A moment bootstrap for the Hubbard model on the square lattice of coupled ladders at n = 1/2

Spin-½ electrons move on an infinite two-dimensional lattice with sites A and B in each cell. Each cell's bonds, with the far end's cell offset in brackets, are of three types:
  α (in ladders): A–B, with t = 1
  β (in ladders): A–A(0,1), B–B(0,1), with t = 1
  γ (between ladders): B–A(1,0), with t = 0.3
Each site has four bonds.

  H = −Σ_bonds t T_ij + Σ_sites U d_i,

with T_ij = Σ_σ (c†_iσ c_jσ + h.c.), n_i = n_i↑ + n_i↓ and d_i = n_i↑ n_i↓. Here U = 4. There are n = 1/2 electrons per site, or 1 per cell, and e is the ground-state energy per site. Which families of operators raise the lower bound on e most?

Bounds on e are rounded outwards (lower ones down, upper ones up), and a tiny safety margin can shift even round values. Gaps and percentages come from the rounded bounds.

For any operators O_a, the matrix ⟨O_a† O_b⟩ is positive semidefinite. The expectation values (moments) of a ground state averaged over the symmetries of H obey this. So the least energy of all symmetric moments that do, and that have the given density, is a lower bound, which a sum of squares certifies. Sites are named by position, so B10 is site B of cell (1,0). The equation of motion
  [c↑(A11), H] = −0.3 c↑(B01) − [c↑(A10) + c↑(B11) + c↑(A12)] + 4 n↓(A11) c↑(A11)
suggests which O to try.

Positive density matrices on single bonds, kept throughout, give e ≥ −1.6501. At that optimum the amplitudes g = ⟨c†_i↑ c_j↑⟩ around a site have Σg² = 4 × 0.250² ≈ 0.250, above Pauli's limit ⟨n↑⟩(1 − ⟨n↑⟩) = 0.250 × 0.750 ≈ 0.188. Operators are taken from windows: those of radius 0 to 2, counted in bonds, around the site A00 hold 1, 5 and 13 sites. Taking as O every c_i and c†_i in the largest window gives −1.2372. That optimum has Σg² = 0.221² + 2 × 0.185² + 0.094² ≈ 0.126. The site is empty, spin up, spin down or doubly occupied with probabilities 0.500, 0.250, 0.250 and 0, for which Cauchy–Schwarz allows 0.250(√0.500 + √0)² ≈ 0.125. Adding b_iσ = (2n_i,−σ − 1)c_iσ gives −1.1234. With windows of radius 0, 1 and 2 this bound is −1.6501, −1.3503 and −1.1234.

Upper bounds come from trial states. Uncorrelated sites, filled at random so as to minimize just the on-site terms, have energy 0. A Hartree–Fock state in a doubled cell (local spins up to 0.06, hardly any net spin) gives e ≤ −0.9054. Separate strips holding 3/4 of the bonds, in matrix-product states of bond dimension 120, give e ≤ −0.9790. A gap is the distance from a lower bound to −0.9790, relative to the energy 0.9790 gained over the uncorrelated sites.

Each round now tries every remaining family and keeps the best. One-site operators fill the window of radius 2, and the others that of radius 1, which has 4 bonds. Here a pair i, j is a bond; a triple i, j, k is any three connected sites; l is two bonds from i; ñ_i = n_i − 1; S is the spin. Adjoints and all spin components are included. The 3-site ρ is the density matrix of the sites A00 B00 A01, A00 A01 A02, B00 B01 A10 and A00 B00 A10. A ground state also has ⟨[H, O]⟩ = 0, which is tried for number-conserving O of low degree whose equation needs no new moments. Each entry is the rise of the rounded lower bound, in percent of the distance 0.1444 from −1.1234 to the upper bound, and 0 stands for anything under 0.05.
family | new moments at first | round 1 | round 2 | round 3 | round 4 | round 5 | round 6
{n_i, n_i², S_i, c†_i c_j} | 138 | 0.1 | 0.1 | 0.1 | 0.1 | 0.1 | 0.1
{c_i c_i, c_i c_j} | 43 | 0 | 0 | 0 | 0 | 0.1 | 0.1
ñ_i c_j | 88 | 10.4 | 1.0 | 0.8 | 1.0 | 1.2 | kept
S_i c_j | 88 | 18.5 | kept | kept | kept | kept | kept
c†_i c_j c_j | 85 | 2.4 | 0.6 | 0.3 | 0.7 | 1.0 | 1.1
S_i S_j | 8 | 0 | 0 | 0 | 0 | 0 | 0
ñ_i ñ_j | 8 | 0 | 0 | 0 | 0 | 0 | 0
S_i b_j | 88 | 10.2 | 1.0 | 0.9 | 0.4 | 0.5 | 0.3
c†_i c_j c_k | 504 | 2.1 | 1.9 | 1.9 | kept | kept | kept
c_i c_j c_k | 88 | 0 | 0 | 0 | 0.5 | 0.5 | 0.1
c_i c_l | 25 | 0 | 0 | 0 | 0 | 0 | 0
S_i c_l | 138 | 0.5 | 2.6 | kept | kept | kept | kept
3-site ρ | 267 | 1.7 | 1.1 | 1.5 | 1.0 | 0.9 | 0.4
⟨[H, O]⟩ = 0 | 0 | 0.1 | 0.2 | 0.5 | 1.5 | kept | kept
Once S_i c_j is in, the gain from S_i c_l grows from 0.5% to 2.6%. Once c†_i c_j c_k is in, the gain from ⟨[H, O]⟩ = 0 grows from 0.5% to 1.5%. Most of what ñ_i c_j offered in round 1 is also supplied by S_i c_j. Most of what S_i b_j offered in round 1 is also supplied by S_i c_j.

In the ladder each row adds to those above it. The last columns are some uncertified means at one optimum. Sums and limits use their unrounded values.
added | moments | largest matrix | seconds for this solve alone | lower bound | gap | d_i | T_ij on α | T_ij on β | T_ij on γ | S_i·S_j on γ | Σg² | its Cauchy–Schwarz limit
bonds only | 26 | 4 | <0.1 | −1.6501 | 69% | 0.000 | 1.000 | 1.000 | 1.000 | 0.000 | 0.250 | 0.125
c_i | 43 | 13 | <0.1 | −1.2372 | 26% | 0.000 | 0.883 | 0.739 | 0.375 | −0.054 | 0.126 | 0.125
b_i | 81 | 26 | <0.1 | −1.1234 | 15% | 0.012 | 0.752 | 0.746 | 0.321 | −0.219 | 0.111 | 0.162
S_i c_j | 169 | 34 | 0.1 | −1.0967 | 12% | 0.021 | 0.814 | 0.728 | 0.302 | 0.003 | 0.113 | 0.172
S_i c_l | 316 | 46 | 0.2 | −1.0929 | 12% | 0.021 | 0.805 | 0.725 | 0.332 | −0.007 | 0.113 | 0.172
c†_i c_j c_k | 859 | 82 | 2 | −1.0902 | 11% | 0.021 | 0.804 | 0.723 | 0.338 | −0.008 | 0.113 | 0.172
⟨[H, O]⟩ = 0 | 859 | 82 | 2 | −1.0880 | 11% | 0.022 | 0.824 | 0.719 | 0.311 | −0.006 | 0.113 | 0.173
ñ_i c_j | 903 | 90 | 2 | −1.0863 | 11% | 0.023 | 0.829 | 0.717 | 0.311 | −0.007 | 0.113 | 0.174
c†_i c_j c_j | 947 | 98 | 3 | −1.0847 | 11% | 0.024 | 0.835 | 0.715 | 0.311 | −0.006 | 0.114 | 0.174
all the others at once | 1330 | 106 | 5 | −1.0838 | 11% | 0.024 | 0.838 | 0.714 | 0.311 | −0.009 | 0.114 | 0.174

From the bound −1.0847 after round 6, leaving out c_i costs 0.1487; b_i costs 0.0137; c†_i c_j c_k costs 0.0035; ⟨[H, O]⟩ = 0 costs 0.0033; S_i c_j costs 0.0029; ñ_i c_j costs 0.0018; c†_i c_j c_j costs 0.0016; S_i c_l costs 0.0016.

The gap 0.1048 of the best bound splits among the terms of H by the difference of their uncertified means:
term | coefficient per site | mean in the bound | in the best trial state | part of the gap
d_i | 4 | 0.0238 | 0.0232 | −0.002
T_ij on α bonds | −0.5 | 0.8376 | 0.9130 | −0.038
T_ij on β bonds | −1 | 0.7137 | 0.6153 | 0.098
T_ij on γ bonds | −0.15 | 0.3110 | 0.0000 | 0.047

Result: −1.0838 ≤ e ≤ −0.9790, a gap of 11%. The best mean-field energy found, −0.9054, is too high by 0.0736 to 0.1784.